Intermediate Hamiltonians for a cored Dehnen halo

In the continuum in three dimensions, H = −½∇² + V(r) (ħ = 1, unit mass), with V(r) = −15(1 + 2r)/(1 + r)². Bound the lowest level E with ℓ = 2 and with ℓ = 3, by splitting off a solvable Coulomb Hamiltonian H₀ and projecting the rest on N functions. Errors, in brackets, are relative to the binding energy.

Bounds are rounded outwards (lower ones down, upper ones up), and the Sturmians' κ and Z in the safe direction. Errors come from the printed numbers; those marked "under" are worst cases, rounded up.

Write H = H₀ + W with W > 0. By Cauchy–Schwarz, W ≥ Σ|i⟩(B⁻¹)ᵢⱼ⟨j| for any N functions, where Bᵢⱼ = ⟨i|1/W|j⟩. Bazley takes H₀'s lowest eigenstates, so the levels are bounded below by those of an N×N matrix, but capped at the first level of H₀ that is left out. Ritz's upper bound uses ⟨i|W|j⟩ in place of B⁻¹. Integrals and eigenvalues are enclosed in interval arithmetic, and errors are measured from the middle of a validated node count's interval. The tables give that matrix's lowest eigenvalue (the lower end of its enclosure), the cap, and the resulting bounds.

For ℓ = 2, −7.26491832 < E < −7.26491831, and the next level is between −5.639572 and −5.639571. The base potential −30/r leaves W = 15(2 + 3r)/(r(1 + r)²). H₀'s levels begin −50, −225/8 and −18, and its first two reduced radial functions are r³e^(−10r) and (1 − 5r/2)r³e^(−15r/2). In the first, ⟨1/W⟩ ≈ 0.014305344, whose inverse 69.9039 replaces ⟨W⟩ ≈ 86.0297. For N = 2, with normalized functions, B ≈ [[0.01430534, −0.005788770], [−0.005788770, 0.03439623]] and B⁻¹ ≈ [[75.0125, 12.6244], [12.6244, 31.1976]].
N | matrix's lowest | cap | lower | Ritz | lower, next level
1 | 19.90 | −225/8 | −28.2 (288%) | 36.1 (597%) | −28.2 (400%)
2 | −2.682 | −18 | −18.0 (148%) | −0.41 (94%) | −18.0 (219%)
3 | −6.621 | −12.5 | −12.50 (72%) | −6.16 (15%) | −12.50 (122%)
4 | −7.2376 | −450/49 | −9.19 (26%) | −7.188 (1.1%) | −9.19 (63%)
6 | −7.26491998 | −50/9 | −7.2649200 (0.000023%) | −7.2649162 (0.000029%) | −5.639614 (0.00075%)
The cap sets the lower bound on E at N = 1, 2, 3 and 4.

The deeper base −34/r, tuned for N = 6, has the levels −578/9, −289/8 and −23.12. In its lowest state, ⟨1/W⟩ ≈ 0.010627969, whose inverse 94.0914 replaces ⟨W⟩ ≈ 114.304. For N = 2, with normalized functions, B ≈ [[0.0106280, −0.00409157], [−0.00409157, 0.0244785]] and B⁻¹ ≈ [[100.562, 16.8089], [16.8089, 43.6618]].
N | matrix's lowest | cap | lower | Ritz | lower, next level
1 | 29.87 | −289/8 | −36.2 (398%) | 50.1 (790%) | −36.2 (542%)
2 | −0.196 | −23.12 | −23.2 (219%) | 2.68 (137%) | −23.2 (311%)
3 | −5.933 | −289/18 | −16.06 (121%) | −5.28 (27%) | −16.1 (185%)
4 | −7.125 | −578/49 | −11.80 (62%) | −7.00 (3.6%) | −11.80 (109%)
6 | −7.264918920 | −578/81 | −7.26491892 (8.3×10⁻⁶%) | −7.26491737 (0.000013%) | −7.14 (27%)
The cap sets the lower bound on E at N = 1, 2, 3 and 4.

Bound Coulomb states are not complete, but the Sturmians Sₙ, which are r³ e^(−κr) times Laguerre polynomials orthonormal in the weight 1/r, are. With a base −Z/r, they make H₀ + ½κ² diagonal, with entries κ(n + 3) − Z for n = 0, 1, …. Projecting W on Sₙ/r then proves E ≥ −½κ² if that diagonal plus B⁻¹ is positive, and no omitted entry is negative. Any Z ≥ 30 keeps W positive, and Z is taken about as large as the omitted entries allow. The Ritz column uses its own κ, at which −½κ² is its result, with a safety margin of 0.00002%. For N = 1, κ = 7.5 and Z = 30 give the entries −7.5 and 0, and B⁻¹ ≈ 24.4590 lifts the first to 17. For N = 2, κ = 6 and Z = 30 give the entries −12, −6 and 0. Then B ≈ [[0.0429187, −0.00418420], [−0.00418420, 0.0464557]], and the sum [[11.5063, 2.11718], [2.11718, 15.7166]] has determinant 180.
N | κ | Z | lower | Sturmian Ritz | time
1 | 7.5 | 30 | −28.2 (288%) | −5.57 (23%) | 90 ms
2 | 6 | 30 | −18.0 (148%) | −6.90 (5.0%) | 0.2 s
3 | 5 | 30 | −12.50 (72%) | −7.220 (0.62%) | 0.3 s
4 | 4.29 | 30 | −9.21 (27%) | −7.2632 (0.024%) | 0.4 s
6 | 3.811802282 | 34.3 | −7.264918319 (under 2×10⁻⁷%) | −7.2649168 (0.000021%) | 1.0 s
From below, six Sturmians beat the best result with six bound states.

For ℓ = 3, −6.11304001 < E < −6.11304000, and the next level is between −4.860171 and −4.860169. With the base −30/r, H₀'s levels begin −225/8, −18 and −12.5, and its first two reduced radial functions are r⁴e^(−15r/2) and (1 − 3r/2)r⁴e^(−6r). In the first, ⟨1/W⟩ ≈ 0.0278048, whose inverse 35.9650 replaces ⟨W⟩ ≈ 43.3424. For N = 2, with normalized functions, B ≈ [[0.0278048, −0.0112439], [−0.0112439, 0.0603389]] and B⁻¹ ≈ [[38.8961, 7.24812], [7.24812, 17.9237]].
N | matrix's lowest | cap | lower | Ritz | lower, next level
1 | 7.84 | −18 | −18.0 (194%) | 15.3 (350%) | −18.0 (270%)
2 | −3.705 | −12.5 | −12.50 (104%) | −2.38 (61%) | −12.50 (157%)
3 | −5.822 | −450/49 | −9.19 (50%) | −5.56 (9.0%) | −9.19 (89%)
4 | −6.10675 | −225/32 | −7.04 (15%) | −6.087 (0.43%) | −7.04 (45%)
6 | −6.1130411001 | −4.5 | −6.1130412 (0.000020%) | −6.1130384 (0.000026%) | −4.8601768 (0.00014%)
The cap sets the lower bound on E at N = 1, 2, 3 and 4.

The deeper base −34/r, tuned for N = 6, has the levels −289/8, −23.12 and −289/18. In its lowest state, ⟨1/W⟩ ≈ 0.0200605, whose inverse 49.8492 replaces ⟨W⟩ ≈ 59.0426. For N = 2, with normalized functions, B ≈ [[0.02006049, −0.007580452], [−0.007580452, 0.04135046]] and B⁻¹ ≈ [[53.5595, 9.81864], [9.81864, 25.9835]].
N | matrix's lowest | cap | lower | Ritz | lower, next level
1 | 13.72 | −23.12 | −23.2 (280%) | 23.0 (476%) | −23.2 (377%)
2 | −2.077 | −289/18 | −16.06 (163%) | −0.36 (94%) | −16.1 (231%)
3 | −5.385 | −578/49 | −11.80 (93%) | −4.98 (19%) | −11.80 (143%)
4 | −6.0506 | −289/32 | −9.04 (48%) | −5.98 (2.2%) | −9.04 (86%)
6 | −6.1130400590 | −5.78 | −6.113040059 (8.8×10⁻⁷%) | −6.11303982 (3.0×10⁻⁶%) | −5.78 (19%)
The cap sets the lower bound on E at N = 1, 2, 3 and 4.

With Sturmians, the entries are κ(n + 4) − Z. For N = 1, κ = 6 and Z = 30 give the entries −6 and 0, and B⁻¹ ≈ 21.5739 lifts the first to 16. For N = 2, κ = 5 and Z = 30 give the entries −10, −5 and 0. Then B ≈ [[0.0491519, −0.00596932], [−0.00596932, 0.0534909]], and the sum [[10.6246, 2.30161], [2.30161, 13.9516]] has determinant 140.
N | κ | Z | lower | Sturmian Ritz | time
1 | 6 | 30 | −18.0 (194%) | −4.99 (18%) | 80 ms
2 | 5 | 30 | −12.50 (104%) | −5.88 (3.8%) | 0.2 s
3 | 4.29 | 30 | −9.21 (51%) | −6.090 (0.38%) | 0.3 s
4 | 3.75 | 30 | −7.04 (15%) | −6.11237 (0.011%) | 0.4 s
6 | 3.496581188 | 34.9 | −6.113040003 (under 2×10⁻⁷%) | −6.1130387 (0.000021%) | 0.9 s
From below, six Sturmians beat the best result with six bound states.